Local energies for the quantum Fredrickson–Andersen model on a trigonal bipyramid

The bonds ⟨ij⟩ are 1–2, 1–3, 1–4, 1–5, 2–3, 2–4, 2–5, 3–4, 3–5. Each site is 0 or 1 (excited, at energy δ), and at least one is excited. A site flips with amplitude −g times its number of excited neighbours. Enclose the lowest eigenvalue E₀ for
  (a) g = 1; δ = −4
  (b) g = 1; δ = 2

Bounds are rounded outwards (lower ones down, upper ones up). Percentages come from the rounded numbers as printed.

(a) No off-diagonal element is positive, so by Perron–Frobenius some ground state is nonnegative and has every symmetry. Up to the site permutations (1 2 3), (1 2) and (4 5), the amplitudes (with their weights) are ψ₁ on 10000 (3), ψ₂ on 00010 (2), ψ₃ on 11000 (3), ψ₄ on 10010 (6), ψ₅ on 00011 (1), ψ₆ on 11100 (1), ψ₇ on 11010 (6), ψ₈ on 10011 (3), ψ₉ on 11110 (2), ψ₁₀ on 11011 (3), ψ₁₁ on 11111 (1). The weight w counts the configurations that share an amplitude. H is symmetric for the squared norm Σ wψ², and ⟨H⟩ = Σ wψ(Hψ)/Σ wψ². On the amplitudes, H acts as
  (Hψ)₁ = −4ψ₁ − 2ψ₃ − 2ψ₄
  (Hψ)₂ = −4ψ₂ − 3ψ₄
  (Hψ)₃ = −2ψ₁ − 8ψ₃ − 2ψ₆ − 4ψ₇
  (Hψ)₄ = −ψ₁ − ψ₂ − 8ψ₄ − 4ψ₇ − ψ₈
  (Hψ)₅ = −8ψ₅ − 6ψ₈
  (Hψ)₆ = −6ψ₃ − 12ψ₆ − 6ψ₉
  (Hψ)₇ = −2ψ₃ − 4ψ₄ − 12ψ₇ − 3ψ₉ − 2ψ₁₀
  (Hψ)₈ = −2ψ₄ − 2ψ₅ − 12ψ₈ − 6ψ₁₀
  (Hψ)₉ = −3ψ₆ − 9ψ₇ − 16ψ₉ − 3ψ₁₁
  (Hψ)₁₀ = −4ψ₇ − 6ψ₈ − 16ψ₁₀ − 4ψ₁₁
  (Hψ)₁₁ = −6ψ₉ − 12ψ₁₀ − 20ψ₁₁
The row sums are −8, −7, −16, −15, −14, −24, −23, −22, −31, −30, −38, so E₀ ≥ −38 (Gershgorin).

For any positive ψ, the lowest level is a weighted average of the entry-by-entry ratios Hψ/ψ, as the overlap of ψ with that nonnegative ground state shows. So the least ratio is a lower bound (Barta), while ⟨H⟩ is an upper bound. ψ = (1, 1, 1, 1, 1, 2, 1, 1, 2, 2, 4) gives Hψ = (−8, −7, −18, −15, −14, −42, −28, −28, −59, −58, −116), with ratios −8, −7, −18, −15, −14, −21, −28, −28, −29.5, −29, −29. The least gives E₀ ≥ −59/2 = −29.5, and ⟨H⟩ = (−24 − 14 − 54 − 90 − 14 − 84 − 168 − 84 − 236 − 348 − 464)/(3 + 2 + 3 + 6 + 1 + 4 + 6 + 3 + 8 + 12 + 16) = −395/16 = −24.6875.

ψ = (1, 1, 1, 1, 1, 3, 2, 3, 5, 6, 12) gives Hψ = (−8, −7, −24, −21, −26, −72, −57, −76, −143, −170, −342), with ratios of about −8, −7, −24, −21, −26, −24, −28.5, −25.33, −28.6, −28.33, −28.5. The least gives E₀ ≥ −143/5 = −28.6, and ⟨H⟩ = (−24 − 14 − 72 − 126 − 26 − 216 − 684 − 684 − 1430 − 3060 − 4104)/(3 + 2 + 3 + 6 + 1 + 9 + 24 + 27 + 50 + 108 + 144) = −360/13 ≤ −27.6923.

Hence −28.6 ≤ E₀ ≤ −27.6923, a gap of 12% of the trial energy's depth below the best unsymmetrized configuration (at −20). Numerically (uncertified) E₀ ≈ −28.0906, so the lower bound has 56% of the slack.

(b) Now
  (Hψ)₁ = 2ψ₁ − 2ψ₃ − 2ψ₄
  (Hψ)₂ = 2ψ₂ − 3ψ₄
  (Hψ)₃ = −2ψ₁ + 4ψ₃ − 2ψ₆ − 4ψ₇
  (Hψ)₄ = −ψ₁ − ψ₂ + 4ψ₄ − 4ψ₇ − ψ₈
  (Hψ)₅ = 4ψ₅ − 6ψ₈
  (Hψ)₆ = −6ψ₃ + 6ψ₆ − 6ψ₉
  (Hψ)₇ = −2ψ₃ − 4ψ₄ + 6ψ₇ − 3ψ₉ − 2ψ₁₀
  (Hψ)₈ = −2ψ₄ − 2ψ₅ + 6ψ₈ − 6ψ₁₀
  (Hψ)₉ = −3ψ₆ − 9ψ₇ + 8ψ₉ − 3ψ₁₁
  (Hψ)₁₀ = −4ψ₇ − 6ψ₈ + 8ψ₁₀ − 4ψ₁₁
  (Hψ)₁₁ = −6ψ₉ − 12ψ₁₀ + 10ψ₁₁
The row sums are −2, −1, −4, −3, −2, −6, −5, −4, −7, −6, −8, so E₀ ≥ −8.

ψ = (2, 1, 3, 2, 2, 4, 3, 3, 4, 4, 5) gives Hψ = (−6, −4, −12, −10, −10, −18, −16, −14, −22, −18, −22), with ratios of about −3, −4, −4, −5, −5, −4.5, −5.33, −4.67, −5.5, −4.5, −4.4. The least gives E₀ ≥ −11/2 = −5.5, and ⟨H⟩ = (−36 − 8 − 108 − 120 − 20 − 72 − 288 − 126 − 176 − 216 − 110)/(12 + 2 + 27 + 24 + 4 + 16 + 54 + 27 + 32 + 48 + 25) = −1280/271 ≤ −4.7232.

ψ = (5, 3, 10, 7, 8, 14, 11, 11, 15, 14, 18) gives Hψ = (−24, −15, −42, −35, −34, −66, −55, −48, −75, −70, −78), with ratios of about −4.8, −5, −4.2, −5, −4.25, −4.71, −5, −4.36, −5, −5, −4.33. The least gives E₀ ≥ −5, and ⟨H⟩ = (−360 − 90 − 1260 − 1470 − 272 − 924 − 3630 − 1584 − 2250 − 2940 − 1404)/(75 + 18 + 300 + 294 + 64 + 196 + 726 + 363 + 450 + 588 + 324) = −8092/1699 ≤ −4.7628.

Hence −5 ≤ E₀ ≤ −4.7628, a gap of 3.5% of the trial energy's depth below the best unsymmetrized configuration (at 2). Numerically E₀ ≈ −4.7728, so the lower bound has 96% of the slack.